Delsarte–Yudin bounds for 20 pure states on ℂP⁵ with the Yukawa repulsion exp(−2.5r)/r

N = 20 pure states of a system with 6 levels act as classical particles. Unit vectors x and y have the distance r = √(1 − |⟨x,y⟩|²). The energy E sums exp(−2.5r)/r over all 190 pairs, and E₀ is its minimum.

Bounds are rounded outwards (lower ones down, upper ones up). Gaps come from the printed bounds.

Write exp(−2.5r)/r as f(t), with t = |⟨x,y⟩|². The zonal polynomials of ℂP⁵ are P₁ = (6t − 1)/5, P₂ = (28t² − 14t + 1)/15, P₃ = (120t³ − 108t² + 24t − 1)/35, P₄ = (495t⁴ − 660t³ + 270t² − 36t + 1)/70, … By the addition theorem, each structure factor S_k = 1 + (1/10) Σ_pairs P_k(t) is a sum of squares. For h = Σ c_k P_k,
E = 200 c₀ − 10 h(1) + Σ_pairs (f − h) + 10 Σ_(k≥1) c_k S_k,
so E₀ ≥ 200 c₀ − 10 h(1) if h ≤ f and c₁, c₂, … ≥ 0.

Where should h touch f? The uniform moments are ⟨t^j⟩ = 1/6, 1/21, … If S₁ to S_m vanished, a particle's 19 partners would have Σ t^j = 20⟨t^j⟩ − 1 = 7/3, −1/21, … up to j = m. Rule m, the Gauss or Radau quadrature for these sums, puts w partners at each root t of a polynomial. As f's derivatives are nonnegative, its Hermite interpolant there is an h ≤ f. Each has c_k ≥ 0, and proves E₀ ≥ 10 Σ w f. The last column is the rule's own 1 + Σ w P_(m+1)(t), which no real configuration can make negative. All entries are calculated from the unrounded t and w.
m | polynomial | t (w) | f(t) | lower bound | S_(m+1)
1 | 57t − 7 | 0.123 (19) | 0.1027 | 19.51285 | 0.62
At m = 2, the rule has a root outside (0, 1). Rule 1 has S₃ = 1.3, S₄ = 0.88, S₅ = 1.0, S₆ = 1.0, S₇ = 0.98, and nothing negative up to k = 12, so by duality those degrees add nothing.

The tangent at t = 0.123 is, to 7 decimals,
h = 0.102737 + 0.1957045(t − 0.123)
= 0.0786654 + 0.1957045t
= 0.1112828 + 0.1630871 P₁.
Here f − h = (t − 0.123)² f⁽²⁾(ξ)/2 ≥ 0, h(1) = 0.27437 and E₀ ≥ 19.5128.

The best of 1000 numerical descents has, numerically, 7 kinds of site, with t from 0.109 to 0.133. Its verified energy gives 19.51285 ≤ E₀ ≤ 19.51390. Random positions average 22.899, so the correlation energy (the amount that the upper bound saves) is 3.385. Relative to the correlation energy, the gap is 0.031% at degree 1.

Of the remaining gap of 0.00105, Σ (f − h) supplies 91.5% (all shares are uncertified, and from unrounded values). Here the trial's pairs are assigned to the relaxed optimum's nearest shell in t:
r | partners, relaxed | partners, trial | share of gap
0.937 | 19.0 | 19 | 91.5%
The S_k supply 8.5%. Forbidding P_k at degree 1 adds the last column to the relative gap. A 0 means zero within the solvers' tolerance.
k | c_k | relaxed S_k | trial S_k | share of gap | loss
1 | 0.163 | 0 | 5.4×10⁻⁵ | 8.5% | 116%

No slack term can exceed the gap, so a ground state has every r in [0.9, 0.98] (by interval bounds on the last f − h; the trial's least is 0.931) and S₁ ≤ 0.00105/(10c₁) ≤ 0.00065.